Lower bounds from smaller clusters, for d p π⁻ π⁻

Four point charges move in continuous three-dimensional space, with H = Σ pᵢ²/2mᵢ + Σᵢ<ⱼ qᵢqⱼ/rᵢⱼ and ħ = 1. Particles 1 to 4 are d, p, π⁻, π⁻, with charges +1, +1, −1, −1 and masses 17.75, 8.88, 1.321, 1.321 in muon masses, so that energies are in muonic hartree. Only Coulomb forces act, and nothing decays. E is the bottom of the spectrum, at zero total momentum, with identical particles symmetric in space. Labels such as 13 name groups of particles. Bound E by splitting H.

Bounds are rounded outwards (lower ones down, upper ones up), with the hydrogen molecules' inverse masses rounded down. Gaps, and percentages of them, come from the printed numbers.

If H is split into pieces, E is at least the sum of their ground energies. An attraction −g/r with kinetic energy νk²/2, where the momentum k is conjugate to the separation, has the ground energy −g²/(2ν). An isolated pair has ν = 1/mᵢ + 1/mⱼ:
attracting pairs | g | ν | energy alone
13, 14 | 1 | 1/17.75 + 1/1.321 | −0.6147
23, 24 | 1 | 1/8.88 + 1/1.321 | −0.5750

Drop the repulsions (12, 34) and divide each particle's kinetic energy equally among its attractions. Rounded down, the pairs get ν₁₃ = ν₁₄ = 0.4066; ν₂₃ = ν₂₄ = 0.4348, so E ≥ −½[2 × 1/0.4066 + 2 × 1/0.4348] ≥ −4.7594. Tuning the shares was found to gain under 1%.

At zero total momentum p₁ can be eliminated, and any combination Σcₙpₙ with cⱼ − cᵢ = 1 (and c₁ = 0) is conjugate to the separation of i and j. A semidefinite program picks
k₁₃ = 0.25p₂ + p₃ + 0.13p₄, ν₁₃ = 0.527
k₁₄ = 0.25p₂ + 0.13p₃ + p₄, ν₁₄ = 0.527
k₂₃ = −0.3p₂ + 0.7p₃ − 0.11p₄, ν₂₃ = 0.545
k₂₄ = −0.3p₂ − 0.11p₃ + 0.7p₄, ν₂₄ = 0.545
To three decimals, Σνk² is 0.164p₂² + 0.81p₃² + 0.81p₄² + 0.105p₂·p₃ + 0.105p₂·p₄ + 0.106p₃·p₄, and twice the kinetic energy is 0.169p₂² + 0.813p₃² + 0.813p₄² + 0.113p₂·p₃ + 0.113p₂·p₄ + 0.113p₃·p₄. Unrounded, the latter minus the former is positive semidefinite. So E ≥ −½[2 × 1/0.527 + 2 × 1/0.545] ≥ −3.7324.

A triple can also keep part of a repulsion. Each takes a positive part of the kinetic form, which fixes its three ν (rounded here, with their shares of the isolated values; the rest of each is spent in triples that lack that pair). Its energy is at least inf (hφ)/φ for its Hamiltonian h and any φ > 0 (Barta). Here log φ is a polynomial of 255 terms in compactified distances, and Bernstein expansions verify the infimum. With optimized shares:
134: potential −0.46/r₁₃ − 0.46/r₁₄ + 0.5/r₃₄, with ν₁₃ = 0.2738 (34%), ν₁₄ = 0.2738 (34%), ν₃₄ = 0.2343 (15%). Its pair 13 alone would have −0.3864, and the triple is above −0.39108.
234: potential −0.45/r₂₃ − 0.45/r₂₄ + 0.5/r₃₄, with ν₂₃ = 0.2809 (32%), ν₂₄ = 0.2809 (32%), ν₃₄ = 0.1216 (8.0%). Its pair 23 alone would have −0.3604, and the triple is above −0.36476.
123 (and likewise 124): potential −0.54/r₁₃ − 0.55/r₂₃ + 0.5/r₁₂, with ν₁₃ = 0.4605 (57%), ν₂₃ = 0.4812 (55%), ν₁₂ = 0.0063 (3.7%). Its pair 13 alone would have −0.3166, and the triple is above −0.39655.
So E ≥ −0.39108 − 0.36476 − 2 × 0.39655 ≥ −1.5490.

Alternatively, keep all six forces. At each distance R of its nuclei, a hydrogen molecule's electrons lie above the clamped curve W(R), which includes 1/R and is bounded below separately. Let −ε(s) be the resulting lower bound on the nuclear motion sk²/2 + W, so that ε(0) = 1.1746. Let 3 and 4 play the molecule's electrons, with an inverse mass of at least a = 0.757, and keep only the relative motion of 1 and 2, whose inverse masses, rounded down, add up to ν = 0.16893. Scaling gives s = ν/a ≥ 0.22, and E ≥ −ε/a = −1.0567/0.757 ≥ −1.3960. Better, give a share θ of the whole potential to this molecule, with a = 0.7553, and the rest to a second, of opposite charges, in which 1 and 2 play the electrons, with inverse mass b = 0.05633. What is left lets the nuclei vibrate with s = (0.16893 − 2b)/a ≥ 0.074 and (1.514 − 2a)/b ≥ 0.06. So E ≥ −1.0998θ²/a − 1.1066(1 − θ)²/b, whose maximum, near θ = 0.931, is at least −1.3557.

From above, 200 correlated Gaussians give E ≤ −1.2788, in ball arithmetic. Relative to that energy:
pieces | E ≥ | gap | seconds
pairs, equal shares | −4.7594 | 272% | –
pairs, mixed momenta | −3.7324 | 192% | 0.04
triples | −1.5490 | 21% | 98
one hydrogen molecule | −1.3960 | 9.2% | –
two hydrogen molecules | −1.3557 | 6.0% | –
Thus −1.3557 ≤ E ≤ −1.2788, from the row for two hydrogen molecules. Triples close 89% of the gap that pairs leave.

The rest is uncertified. The triples' own trial energies add up to −1.5369, so up to about 4.5% of their gap comes from bounding them, and the rest from the splitting. With the repulsions dropped, the best triples would give about −3.55. In the Gaussian state the repulsion is 0.664 (12) and 0.595 (34), or 51% of the pairs' gap of 2.4536. Each triple's mean in that state exceeds its bound. The last column is the loss, relative to |E|, of the best splitting without that triple and its copies.
triple | mean | excess, over all copies | loss without it
134 | −0.29531 | 0.09577 | 17%
234 | −0.26437 | 0.10039 | 16%
123 (×2) | −0.35959 | 0.07392 | 85%

The relaxations' optimal ⟨1/r⟩, beside the Gaussian state's:
pairs | coupling | pairs' optimum | triples' optimum | Gaussians
12 | +1 | dropped | 0.60 | 0.664
13, 14 | −1 | 1.90 | 1.0 | 0.980
23, 24 | −1 | 1.83 | 0.98 | 0.928
34 | +1 | dropped | 0.32 | 0.595